17 + 4 unequal charges on the sphere S² with the Yukawa repulsion exp(−2r)/r

21 classical particles lie on the unit sphere in ℝ³: 17 of kind A with charge q = 1 and 4 of kind B with charge q = 10. A pair at chord distance r has the energy qq′ times exp(−2r)/r. Enclose the lowest total energy E₀.

Bounds are rounded outwards (lower ones down, upper ones up). Unless stated otherwise, gaps come from the printed bounds, and shares of the gap are rounded so that they add up.

Write exp(−2r)/r as f(t), with t = x·y = 1 − r²/2. The zonal polynomials of S² are P₁ = t, P₂ = (3t² − 1)/2, P₃ = (5t³ − 3t)/2, P₄ = (35t⁴ − 30t² + 3)/8, … By the addition theorem, Σ_ij z_i z_j P_k(t_ij) ≥ 0 for any weights z.

First take z = q. Then any h = Σ c_k P_k ≤ f with c₁, c₂, … ≥ 0 gives E₀ ≥ [3249c₀ − 417h(1)]/2, as Σq = 57 and Σq² = 417. That is the Delsarte–Yudin problem for M = 1083/139 ≈ 7.791 equal particles. If their low multipoles vanished, a particle's partners would have Σ t^j = M⟨t^j⟩ − 1, with the uniform average ⟨t^j⟩, that is −1, 1.5971, −1, 0.5583, … The best h of degree m touches f at the nodes t of their Gauss or Radau rule, with weights w, and proves 208.5 Σ w f. The table uses the unrounded t and w.
m | t (w) | f(t) | lower bound
1 | −0.147 (6.79) | 0.03191 | 45.1
2 | −1 (1.54), 0.103 (5.25) | 0.009158, 0.05126 | 59.0
3 | −0.740 (2.57), 0.213 (4.23) | 0.01284, 0.06479 | 63.9

A single h touches f at the same t for all pairs, whatever their charges. Instead give pairs of the kinds a and b their own h_ab = c_ab + Σ G_k[a, b] P_k ≤ f. If the matrices G_k are positive semidefinite, each multipole term T_k = ½ Σ_ij q_i q_j G_k[a_i, a_j] P_k(t_ij) is nonnegative, and E is a constant plus Σ_pairs qq′(f − h_ab) + Σ T_k. A certificate of degree 4, checked in interval arithmetic, is
h_AA = 0.11119 + 0.2573 P₁ + 0.255 P₂ + 0.1997 P₃ + 0.0996 P₄
h_AB = 0.09296 + 0.1601 P₁ + 0.1167 P₂ + 0.0531 P₃ + 0.0126 P₄
h_BB = 0.06791 + 0.0997 P₁ + 0.0535 P₂ + 0.0142 P₃ + 0.0016 P₄
The G_k pass an exact positivity test, with determinants 2.1×10⁻⁵, 2.4×10⁻⁵, 1.6×10⁻⁵, 6.0×10⁻⁷. The constant is qq′c_ab for each pair, less ½q² Σ_k G_k[a, a] for each particle:
E₀ ≥ 136 × 0.11119 + 680 × 0.09296 + 600 × 0.06791 − 8.5 × 0.8116 − 200 × 0.169 = 78.38204.

Semidefinite programs give the best certificates. The middle columns are the dual optimum's nearest shell with at least 0.05 partners, as t (partners), and are uncertified.
degree | A around A | A around B | B around B | lower bound | seconds
1 | 0.076 (16) | −0.083 (17) | −0.262 (3) | 46.6 | 0.06
2 | 0.421 (13.77) | 0.195 (11.78) | −0.093 (2.69) | 63.5 | 0.07
4 | 0.733 (7.04) | 0.359 (9.14) | −0.033 (2.29) | 78.45 | 0.1
6 | 0.796 (4.07) | 0.457 (8.55) | −0.034 (1.52) | 82.64 | 0.2
8 | 0.824 (2.63) | 0.495 (8.83) | −0.333 (3) | 83.945 | 0.2
13 | 0.815 (2.7) | 0.508 (8.37) | −0.333 (3) | 84.056 | 0.5
22 | 0.815 (2.72) | 0.508 (8.35) | −0.333 (3) | 84.057 | 1.0

The best of 800 numerical descents (point group Cs) has its nearest pairs in these ranges (up to four in a row).
pairs | t (partners) | energy of all such pairs
A around A | 0.86 to 0.81 (2.71), 0.52 to 0.41 (2.82), 0.07 to −0.06 (3.18), −0.26 to −0.59 (5.41) | 18.3865
A around B | 0.55 to 0.41 (8), 0.03 to −0.02 (3.25), −0.46 to −0.52 (2), −0.82 to −0.89 (2.75) | 50.0797
B around B | 9×10⁻⁵ (1), −0.43 to −0.48 (2) | 16.0186
So 84.057 ≤ E₀ ≤ 84.485. Relative to the upper bound, the gap is 24% with a single h of degree 3, and with matrices 45% at degree 1, 25% at 2, 7.1% at 4, 2.2% at 6, 0.64% at 8, 0.51% at 13 and 0.51% at 22.

From unrounded values, the last gap comes from f − h on AB pairs (23%), f − h on AA pairs (20%), f − h on BB pairs (13%), T₁ (12%) and other terms, each no larger (32% in all). In the degree-22 certificate, the top eigenvectors of G₁, G₂, …, times the charges, weight a B 5.45, 3.88, 2.19, 0.6, −0.64, −1.31, −1.28, −0.41 times as much as an A, against the charge ratio 10.